A strict-correlation bound on the ground state of three electrons hopping on 7 sites of a triangular lattice

A finite lattice model has three spin-½ electrons, at most two per site. Along two unit vectors at 60°, the sites are A (2,0), B (0,1), C (1,1), D (2,1), E (0,2), F (1,2), G (0,3):

     A
  B C D
   E F
    G

The screened pair energy 100 exp(−r/3)/r is rounded to w = 72, 32, 26, 16 at squared distances r² = 1, 3, 4, 7. A pair on one site has w = 110. A neutralizing background, −(3/7)Σ_j w_ij, gives the rounded site energies v = A −154, B −159, C −215, D −176, E −195, F −198, G −152. With n_i counting the particles on site i, the Hamiltonian is Ĥ = T + Σ v_i n_i + W, where W is the total repulsion and T hops with amplitude −t = −20 along the bonds AC, AD, BC, BE, CD, CE, CF, DF, EF, EG, FG. E₀ is its lowest eigenvalue.

Bounds are rounded outwards (lower ones down, upper ones up). Gaps come from the printed numbers.

The pair energies are
    A   B   C   D   E   F   G
A 110  32  72  72  26  32  16
B     110  72  26  72  32  26
C         110  72  72  72  32
D             110  32  72  26
E                 110  72  72
F                     110  72
G                         110

Upper bounds. Without hopping, the best configuration (list of occupied sites) is AEF, with repulsion 26 + 32 + 72 = 130 and site energy −547, so E₀ ≤ −417. A trial vector from diagonalizing 147 states of least |S_z| gives E₀ ≤ −548.44, with ⟨n⟩ = A 0.41, B 0.18, C 0.59, D 0.45, E 0.62, F 0.41, G 0.35 (rounding makes them total 3.01). Gaps are relative to the 131.44 that hopping gains.

Lower bounds. For any potential u, Ĥ = (T + Σ (v_i + u_i) n_i) + (W − Σ u_i n_i). The first part describes free fermions, and is at least the sum of its lowest filled levels, which are rounded down here. The second is classical, and is at least its minimum over the 77 configurations.
1. Take u = 0. The filled levels sum to −2·263.60 − 203.70 = −730.90. The classical minimum is 74, at ABG. So E₀ ≥ −656.90 (gap 83%).
2. Take u = −v, which leaves bare hopping. The filled levels sum to −2·68.90 − 25.58 = −163.38. The classical minimum is 130 − 547 = −417, at AEF. So E₀ ≥ −580.38 (gap 24%).
3. Take the mean field of the trial occupations, Σ_{j≠i} w_ij ⟨n_j⟩ + 55⟨n_i⟩, rounded and shifted: u = (3, 9, 58, 25, 34, 51, 0). The filled levels sum to −2·222.88 − 179.04 = −624.80. The classical minimum is 96 − 63 = 33, at ABF. So E₀ ≥ −591.80 (gap 33%).
4. Maximize over u, which is Kohn–Sham theory with the strictly correlated functional, and round: u = (0, 15, 68, 24, 49, 46, 3). The filled levels sum to −2·217.90 − 176.12 = −611.92. The classical minimum is 96 − 61 = 35, at ABF (tied with AEF, CCG, CDE and CDG). So E₀ ≥ −576.92 (gap 22%).

Before u is rounded, mixtures of the free ground states and of the classical minima share one density, A 0.48, B 0.15, C 0.54, D 0.49, E 0.52, F 0.48, G 0.34 (uncertified). The determinant of the filled levels is itself a trial state, with energy at most −540.2. The gap of 28.48 has two sources: the trial vector lies 5.73 above step 4's sum of levels and 22.75 above its classical minimum. Eight of the vector's likeliest configurations are
configuration | repulsion W | Σu | W − Σu above its minimum | probability
CDE | 72 + 72 + 32 = 176 | 141 | 0 | 0.075
AEF | 26 + 32 + 72 = 130 | 95 | 0 | 0.070
CDG | 72 + 32 + 26 = 130 | 95 | 0 | 0.054
ACE | 72 + 26 + 72 = 170 | 117 | 18 | 0.054
DEF | 32 + 72 + 72 = 176 | 119 | 22 | 0.049
ACG | 72 + 16 + 32 = 120 | 71 | 14 | 0.037
CCG | 110 + 32 + 32 = 174 | 139 | 0 | 0.036
ACF | 72 + 32 + 72 = 176 | 114 | 27 | 0.034

Changing the hopping, with u optimized anew and each gap relative to that hopping's gain:
t | E₀ ≥, with u = 0 | E₀ ≥, best u | E₀ ≤ | gap
2 | −556.4 | −431.13 | −420.04 | 365%
5 | −565.8 | −455.12 | −435.19 | 110%
15 | −621.8 | −536.19 | −509.11 | 29%
20 | −656.9 | −576.92 | −548.44 | 22%
50 | −891.7 | −821.64 | −790.05 | 8.5%
200 | −2112.0 | −2046.73 | −2013.06 | 2.1%